A one-dimensional cluster A₂B₂ with contact forces

The real line holds two bosons A of mass 1 and two bosons B of mass 5. H = Σpᵢ²/2mᵢ + Σgᵢⱼδ(xᵢ − xⱼ) over six pairs (ħ = 1), where g(AA) = 2, g(AB) = −3 and g(BB) = 0. Is A₂B₂ stable, and where is the bottom E of its spectrum?

Decimal bounds, including those on the margin of stability, are rounded outwards (lower ones down, upper ones up). Percentages come from the printed bounds.

A pair of reduced mass μ has the cusp exp(−κ|x|), with κ = −μg: κ(AA) = −2 × 1/2 = −1, κ(AB) = 3 × 5/6 = 5/2 and κ(BB) = 0 × 5/2 = 0. So AB is bound at −½ × 5/2 × 3 = −15/4.

Hall–Post: the internal kinetic energy is the sum of the pairs' relative ones with weights (mᵢ + mⱼ)/12, and each weight divides that pair's energy. Dropping the AA repulsion leaves E ≥ −4 × (15/4)/(1/2) = −30.

Barta: E is at least the least Hψ/ψ of any positive ψ. The product ψ of the six cusps cancels every δ, and decays in each gap at the rate a = Σκ of the pairs spanning it. With vᵢ = −∂ᵢ ln ψ/mᵢ, the four orderings up to reflection have
ordering | a | v | Hψ/ψ = −Σ½mv² | probability
AABB | 4, 10, 5 | −4, −6, 1, 1 | −8 − 18 − 5/2 − 5/2 = −31 | 16/97
ABAB | 4, 4, 5 | −4, 0, −1, 1 | −8 − 1/2 − 5/2 = −11 | 40/97
ABBA | 4, 4, 4 | −4, 0, 0, 4 | −8 − 8 = −16 | 25/97
BAAB | 5, 4, 5 | −1, 1, −1, 1 | −5/2 − 1/2 − 1/2 − 5/2 = −6 | 16/97
The least value, in AABB, proves E ≥ −31. The probabilities go as 1/Πa, halved for ABBA and BAAB with no separate mirror image, and averaging gives E ≤ −1432/97 ≤ −14.7628.

The v need not be a gradient. Squaring ∂ᵢ + mᵢvᵢ proves E ≥ −max Σ½mv² whenever the separation speeds of two neighbours, before and after their exchange, add up to at least −2g: −4 for AA, 6 for AB and 0 for BB. The optimum rounds to this, with v reversed and negated in mirror images.
ordering | v | Σ½mv²
AABB | −2.65, −4.65, 0.73, 0.73 | 16.987
ABAB | −4.04, −0.83, −0.21, 1.67 | 16.87735
ABBA | −4.12, 0, 0, 4.12 | 16.9744
BAAB | −1.79, 1, −1, 1.79 | 17.0205
In AABB, for instance, AA has 2 × (−2) = −4, AB has 5.38 + 0.62 = 6 with ABAB and BB has 2 × 0 = 0. Hence E ≥ −17.0205.

For an upper bound, let the rate in a gap depend freely on the two groups that it separates: a = 3.9 for A–AB₂, 6.4 for B–A₂B, 8.8 for A₂–B₂ and 5.8 for AB–AB.
ordering | probability | v | Σ½mv² | contacts Σga
AABB | 0.2367 | −3.9, −4.9, 0.48, 1.28 | 24.28 | 7.8 − 26.4 = −18.6
ABAB | 0.3592 | −3.9, −0.38, −0.6, 1.28 | 12.24 | −11.7 − 17.4 − 19.2 = −48.3
ABBA | 0.2947 | −3.9, −0.38, 0.38, 3.9 | 15.93 | −11.7 − 11.7 = −23.4
BAAB | 0.1094 | −1.28, 0.6, −0.6, 1.28 | 8.552 | −19.2 + 11.6 − 19.2 = −26.8
The unrounded entries give E ≤ −15.8031, and sums of 3, 8 and 24 such functions, with identical particles told apart and then symmetrized, give −15.9521, −16.1223 and −16.1638 (1.3 s).

Against E ≤ −16.1638, relative gaps are 86% for Hall–Post, 92% for Barta and 4.9% for the unrounded v, whose bound is −16.9529 (10 ms). Dropping the AA repulsion lowers that to −20.458. Uncertified, the optimum's multipliers (and the trial state) give probability 0.297 (0.357) to ABAB, 0.303 (0.288) to ABBA and 0.333 (0.267) to AABB, the trial state's three likeliest orderings, while ⟨δ⟩ is 1.41 (1.50) for AA, 3.06 (2.94) for AB and 2.46 (3.02) for BB.

The same bound on the fragments gives thresholds of at least −9.6602 for A + AB₂, −15/2 for AB + AB, at least −5.7988 for B + A₂B and 0 for A₂ + B₂. So A₂B₂ is stable, by at least 6.5036, or about 40% of |E|.